Order of two Bloch levels at X in a face-centred cubic lattice with space group F23

A particle in the infinite continuum has H = −∇² + V, with

V = −3 C₁ − 0.8 C₂ + 0.2 C₃
C₁ = cos x cos y cos z
C₂ = sin 2x sin 2y sin 2z
C₃ = cos(4x + 2y) + cos(4x − 2y) + cyclic

Lengths are in units of a/2π and energies of (2πħ/a)²/2m, for a cube of side a. Reciprocal vectors G = (h, j, l) have integer entries that are all even or all odd, and |G|² = h² + j² + l².

At Bloch vector k = (1, 0, 0), sector A is even under (x, y, z) → (−x, −y, z) and (−x, y, −z). Sector B is odd under (−x, −y, z) and (−x, y, −z). Bound their lowest levels, E_A and E_B, and Δ = E_B − E_A. “+ cyclic” adds the two images, under x → y → z → x, of all the terms before it in its sum.

Bounds are rounded outwards (lower ones down, upper ones up), and each term in a sum's upper bound is rounded up. Percentages, and bounds on Δ for this V, come from the printed numbers.

Term by term V ≥ −(3×1 + 0.8×1 + 0.2×6) = −5, and subdividing the cell proves V ≥ v = −2.78.

Sector A has symmetrized waves of kinetic energy 1, 2, 5, …, of which ten are needed.

function | kinetic energy t | mean square
f₁ = cos x | 1 | 1/2
f₂ = cos y cos z | 2 | 1/4
f₃ = cos 2x cos y cos z | 6 | 1/8
f₄ = sin x sin 2y sin 2z | 9 | 1/8
f₅ = cos 3x cos 2y | 13 | 1/4
f₆ = sin 3x sin 2y sin 2z | 17 | 1/8
f₇ = cos x cos 4z | 17 | 1/4
f₈ = cos x cos 4y cos 2z | 21 | 1/8
f₉ = cos 3x cos 4z | 25 | 1/4
f₁₀ = cos 5x cos 2y | 29 | 1/4

C₁f₁ = (1/2) f₂ + (1/2) f₃
C₂f₁ = (1/2) f₄ + (1/2) f₆
C₃f₁ = f₅ + f₇ + 2 f₈ + f₉ + f₁₀
Vf₁ = −1.5 f₂ − 1.5 f₃ − 0.4 f₄ + 0.2 f₅ − 0.4 f₆ + 0.2 f₇ + 0.4 f₈ + 0.2 f₉ + 0.2 f₁₀

So f₁ has energy θ = 1, and squared couplings (after normalization) w₂ = 1.5²/2 = 1.125, w₃ = 1.5²/4 = 0.5625, w₄ = 0.4²/4 = 0.04, w₅ = 0.2²/2 = 0.02, w₆ = 0.4²/4 = 0.04, w₇ = 0.2²/2 = 0.02, w₈ = 0.4²/4 = 0.04, w₉ = 0.2²/2 = 0.02 and w₁₀ = 0.2²/2 = 0.02. W = V − v is nonnegative with mean 2.78 in f₁, so Cauchy–Schwarz gives W ≥ |Wf₁⟩⟨Wf₁|/⟨f₁, Wf₁⟩ (Aronszajn). This rank-one term lifts the lowest level of −∇² + v from −1.78 to at least E, for any E between that and the next level, −0.78, at which Σ w/(t + v − E) ≤ 2.78²/(E + 1.78) − 2.78. At E = −0.96 the left side is 1.125/0.18 + 0.5625/4.18 + 0.04/7.18 + 0.02/11.18 + 0.06/15.18 + 0.04/19.18 + 0.02/23.18 + 0.02/27.18 ≤ 6.250 + 0.135 + 0.006 + 0.002 + 0.004 + 0.003 + 0.001 + 0.001 = 6.402 and the right is at least 6.644, so E_A ≥ −0.96. V averages 0 in f₂, so f₁ + u f₂ has energy (1 − 1.5 u + u²)/(1 + 0.5 u²), and u = 0.9 gives E_A ≤ 0.33.

Sector B starts at t = 1, 2, 5, …, of which nine are needed.

function | t | mean square
g₁ = sin x | 1 | 1/2
g₂ = sin 2x cos y cos z | 6 | 1/8
g₃ = cos x sin 2y sin 2z | 9 | 1/8
g₄ = sin 3x cos 2y | 13 | 1/4
g₅ = cos 3x sin 2y sin 2z | 17 | 1/8
g₆ = sin x cos 4z | 17 | 1/4
g₇ = sin x cos 4y cos 2z | 21 | 1/8
g₈ = sin 3x cos 4z | 25 | 1/4
g₉ = sin 5x cos 2y | 29 | 1/4

C₁g₁ = (1/2) g₂
C₂g₁ = (1/2) g₃ − (1/2) g₅
C₃g₁ = −g₄ − g₆ + 2 g₇ + g₈ + g₉
Vg₁ = −1.5 g₂ − 0.4 g₃ − 0.2 g₄ + 0.4 g₅ − 0.2 g₆ + 0.4 g₇ + 0.2 g₈ + 0.2 g₉

Here θ = 1, and w₂ = 1.5²/4 = 0.5625, w₃ = 0.4²/4 = 0.04, w₄ = 0.2²/2 = 0.02, w₅ = 0.4²/4 = 0.04, w₆ = 0.2²/2 = 0.02, w₇ = 0.4²/4 = 0.04, w₈ = 0.2²/2 = 0.02 and w₉ = 0.2²/2 = 0.02. Now W has mean 2.78, and E = −0.79 lies between −1.78 and −0.78. The sum is 0.5625/4.01 + 0.04/7.01 + 0.02/11.01 + 0.06/15.01 + 0.04/19.01 + 0.02/23.01 + 0.02/27.01 ≤ 0.141 + 0.006 + 0.002 + 0.004 + 0.003 + 0.001 + 0.001 = 0.158, against 2.78²/0.99 − 2.78 ≥ 5.026, so E_B ≥ −0.79. V averages −0.1 in g₂, so g₁ + u g₂ has energy (1 − 0.75 u + 1.475 u²)/(1 + 0.25 u²), and u = 0.3 gives E_B ≤ 0.89.

So far −1.12 ≤ Δ ≤ 1.85, which leaves the order open. Now let P project on a sector's n functions of least kinetic energy, listed above or not. Ritz's upper bound ignores the rest. Schur's lower bound keeps the couplings to them, but lowers V to −2.78 among them. Aronszajn's lowers W = V + 2.78 ≥ 0 to WP(PWP)⁻¹PW, and also bounds the second level, which Temple's inequality needs.

sector | n | Ritz (upper) | Schur | Aronszajn | Temple | (upper − best lower)/splitting | time
A | 1 | 1.00 | −1.31 | −0.96 | −6.10 | 272% | 5 ms
A | 4 | 0.26 | 0.06 | 0.09 | −0.13 | 24% | 5 ms
A | 9 | 0.154 | 0.142 | 0.143 | 0.079 | 1.5% | 6 ms
A | 21 | 0.1483 | 0.1439 | 0.1439 | 0.1068 | 0.61% | 9 ms
A | 49 | 0.14449 | 0.14430 | 0.14430 | 0.14179 | 0.026% | 18 ms
A | 113 | 0.14431613 | 0.14431564 | 0.14431564 | 0.14430243 | 6.8×10⁻⁵% | 51 ms
B | 1 | 1.00 | −0.79 | −0.79 | no bound | 249% | 4 ms
B | 4 | 1.00 | 0.73 | 0.77 | 0.16 | 32% | 4 ms
B | 9 | 0.877 | 0.861 | 0.861 | 0.687 | 2.2% | 5 ms
B | 21 | 0.8679 | 0.8635 | 0.8635 | 0.7889 | 0.61% | 8 ms
B | 49 | 0.864107 | 0.864048 | 0.864048 | 0.862166 | 0.0082% | 16 ms
B | 113 | 0.86405247 | 0.86405183 | 0.86405183 | 0.86401687 | 8.9×10⁻⁵% | 50 ms

Hence 0.71973570 ≤ Δ ≤ 0.71973683, and A is lower. Among all the levels at this k (uncertified), E_A is band 1 and E_B is band 2.

First-order perturbation theory gives Δ = 0, missing the splitting. Second order gives 1 − 1.125/1 − 0.5625/5 − 0.04/8 − 0.02/12 − 0.06/16 − 0.04/20 − 0.02/24 − 0.02/28 ≈ −0.2515 for A, which is provably too low, by about 55% of |Δ|. For B it gives 1 − 0.5625/5 − 0.04/8 − 0.02/12 − 0.06/16 − 0.04/20 − 0.02/24 − 0.02/28 ≈ 0.8735, which is provably too high, by about 1.3% of |Δ|.

By Hellmann–Feynman, ⟨C⟩ is a level's slope in that term's amplitude. Every term has mean 0 in f₁ and g₁. The means in the converged states are uncertified, and the last column is proved.

term | mean in state A | in state B | Δ without the term
C₁ | 0.44 | 0.08 | [0.000034, 0.000035]
C₂ | 0.02 | 0.02 | [0.721, 0.722]
C₃ | −0.03 | −0.09 | [0.732, 0.733]